Josephson array at offset charge 1/2 on the zigzag chain: moment bootstrap

On the infinite zigzag chain (short bonds join i to i + 1, and long bonds i to i + 2), each site has a phase θ and an integer charge n = −i∂/∂θ. A site has 2 short bonds and 2 long bonds. With ν = n − 1/2 and θ_ij = θ_i − θ_j,
H = ½ Σ ν_i² + 0.2 Σ_⟨ij⟩ ν_i ν_j − 0.2 Σ_short cos θ_ij − 0.05 Σ_long cos θ_ij.
Bound the ground-state energy per site, e.

Bounds and proved ranges are rounded outwards (lower ends down, upper ends up). Gaps come from the rounded bounds.

A first lower bound is an uncertainty relation. Let C + iS = 0.2 Σ_short exp i(θ − θ_j) + 0.05 Σ_long exp i(θ − θ_j) around a site, so that C² + S² ≤ 1/4. For A = ν − i(2)S, A†A ≥ 0 reads ν² ≥ 2C − 4S². Using 2ν_i ν_j ≥ −ν_i² − ν_j², a site's energy is at least 0.1ν² − ½C ≥ 0.4C² − 0.3C − 0.1, so e ≥ −5/32. Using instead ν² ≥ 1/4 and C ≤ 1/2 gives −0.225.

Trial states give the upper bounds 0.0456 from a mean-field product with ⟨n⟩ = 0.50 and |⟨exp iθ⟩| = 0.62; 0.0192 from a product of clusters of 4 sites; 0.0153, 0.0081, 0.0053 and 0.0049 from matrix-product states of bond dimension 2, 4, 8 and 12.

The bootstrap works with the moments of a large periodic lattice's ground state, which stays a ground state when averaged over the space group, complex conjugation, the global phase and (θ, ν) → (−θ, −ν). Let 1 be a neighbour of site 0 across a short bond and 2 be a neighbour across a long bond, and average over the choices. Products are Weyl-ordered. Then
e = ½⟨ν²⟩ + 0.2⟨ν₀ν₁⟩ + 0.2⟨ν₀ν₂⟩ − 0.2⟨cos(θ₀ − θ₁)⟩ − 0.05⟨cos(θ₀ − θ₂)⟩.
Minimizing this under constraints that the ground state obeys gives a lower bound. For any operators O, the matrix ⟨O†O′⟩ is positive (positivity), and ⟨[H, O]⟩ = 0 (stationarity). As no O can lower the energy, the matrix G(O, O′) = ½⟨O†[H, O′] + O′†[H, O]⟩ is positive too (stability). For example,
G(ν, ν) = 0.2⟨cos(θ₀ − θ₁)⟩ + 0.05⟨cos(θ₀ − θ₂)⟩
G(exp(iθ), exp(iθ)) = 1/2

The first rung is positivity for the operators 1, ν₀, and ν_j and exp ±iθ_0j for the 4 neighbours j of site 0. Later rungs add stationarity and stability, which grow with the moments in use, and these groups of operators (not counting any that the first rung has):
phases (29 operators): exp iθ within seven steps
far (42 operators): ν and exp iθ_ij on bonds with an end within two steps
two-step (20 operators): exp iθ_ik for two-step paths ijk that contain site 0
doubles (44 operators): exp 2iθ_ij on bonds at site 0, and exp ±i(θ_ji + θ_jk) for paths ijk that contain site 0
kicks (26 operators): exp iθ_i times 1, ν_i, ν_j or exp iθ_ij on the same bonds
currents (16 operators): ν_i exp ±iθ_ij there
integers: ⟨O†N(N − 1)O′⟩ is positive for phase factors O, as N = n₀ or n₀ + n_j is a whole number
Each dual certificate is checked in interval arithmetic. Its residual is controlled by a priori bounds from ⟨ν²⟩ ≤ 4.8, which holds because e is at most the energy of n = 0.

Each row keeps the earlier constraints. Where there was a choice, the first column shows the gap that each candidate would leave, and the best was taken. Gaps to 0.0049 are relative to the best trial state's gain over the state n = 0, which is 0.225 − 0.0049 = 0.2201.
gap if added | added | moments | largest matrix | e ≥ | gap | seconds (other candidates excluded)
– | first rung | 15 | 14 | −0.0674 | 33% | 0.01
phases 33%, far 30%, two-step 30%, doubles 23%, kicks 22%, currents 23%, integers 26%, stationarity 33%, stability 33% | kicks | 50 | 26 | −0.0446 | 22% | 0.02
phases 22%, far 21%, two-step 22%, doubles 22%, currents 22%, integers 15%, stationarity 22%, stability 22% | integers | 107 | 26 | −0.0284 | 15% | 0.05
phases 14%, far 13%, two-step 14%, doubles 15%, currents 13%, stationarity 15%, stability 15% | far | 232 | 56 | −0.0233 | 13% | 0.08
phases 13%, two-step 13%, doubles 12%, currents 9.2%, stationarity 12%, stability 13% | currents | 250 | 72 | −0.0154 | 9.2% | 0.1
phases 9.2%, two-step 8.8%, doubles 7.5%, stationarity 9.1%, stability 9.2% | doubles | 496 | 116 | −0.0116 | 7.5% | 0.4
phases 7.5%, two-step 7.3%, stationarity 7.4%, stability 7.5% | two-step | 675 | 130 | −0.0112 | 7.3% | 0.7
phases 7.3%, stationarity 7.2%, stability 7.3% | stationarity | 675 | 130 | −0.0109 | 7.2% | 0.8
phases 7.2%, stability 7.2% | stability | 1465 | 130 | −0.0109 | 7.2% | 6
– | phases | 1987 | 130 | −0.0109 | 7.2% | 8
The last rung has 129 stationarity equations. Its gap is 18% without integers, 11% without currents, 8.8% without far, 8.6% without doubles, 7.4% without two-step, 7.3% without stationarity and still 7.2% without any one of stability, kicks or phases.

Some optimal moments of the first and last rungs follow. They are uncertified, and quantities at an optimum use their unrounded values. Extremizing a moment on the last rung, with the energy held below the best trial state's, proves a range for it. A dash marks a first-rung moment that isn't in e, or a range that wasn't calculated.
moment | first rung | last rung | proved range
⟨ν²⟩ | 0.12 | 0.29 | 0.25 to 0.37
⟨cos(θ₀ − θ₁)⟩ | 0.47 | 0.49 | 0.33 to 0.55
⟨cos(θ₀ − θ₂)⟩ | 0.43 | 0.41 | 0.14 to 0.52
⟨ν₀ν₁⟩ | −0.042 | −0.094 | –
⟨cos(2θ₀ − 2θ₁)⟩ | – | 0.041 | –
In all, −0.0109 ≤ e ≤ 0.0049.

With kicks, integers, far, currents and doubles added, at other Josephson couplings:
factor | e ≥ | trial state's e | ⟨ν²⟩
1/4 | 0.060 | 0.072 | 0.249 to 0.294
1/2 | 0.040 | 0.057 | 0.249 to 0.331
2 | −0.144 | −0.127 | 0.27 to 0.53
4 | −0.466 | −0.452 | 0.42 to 0.76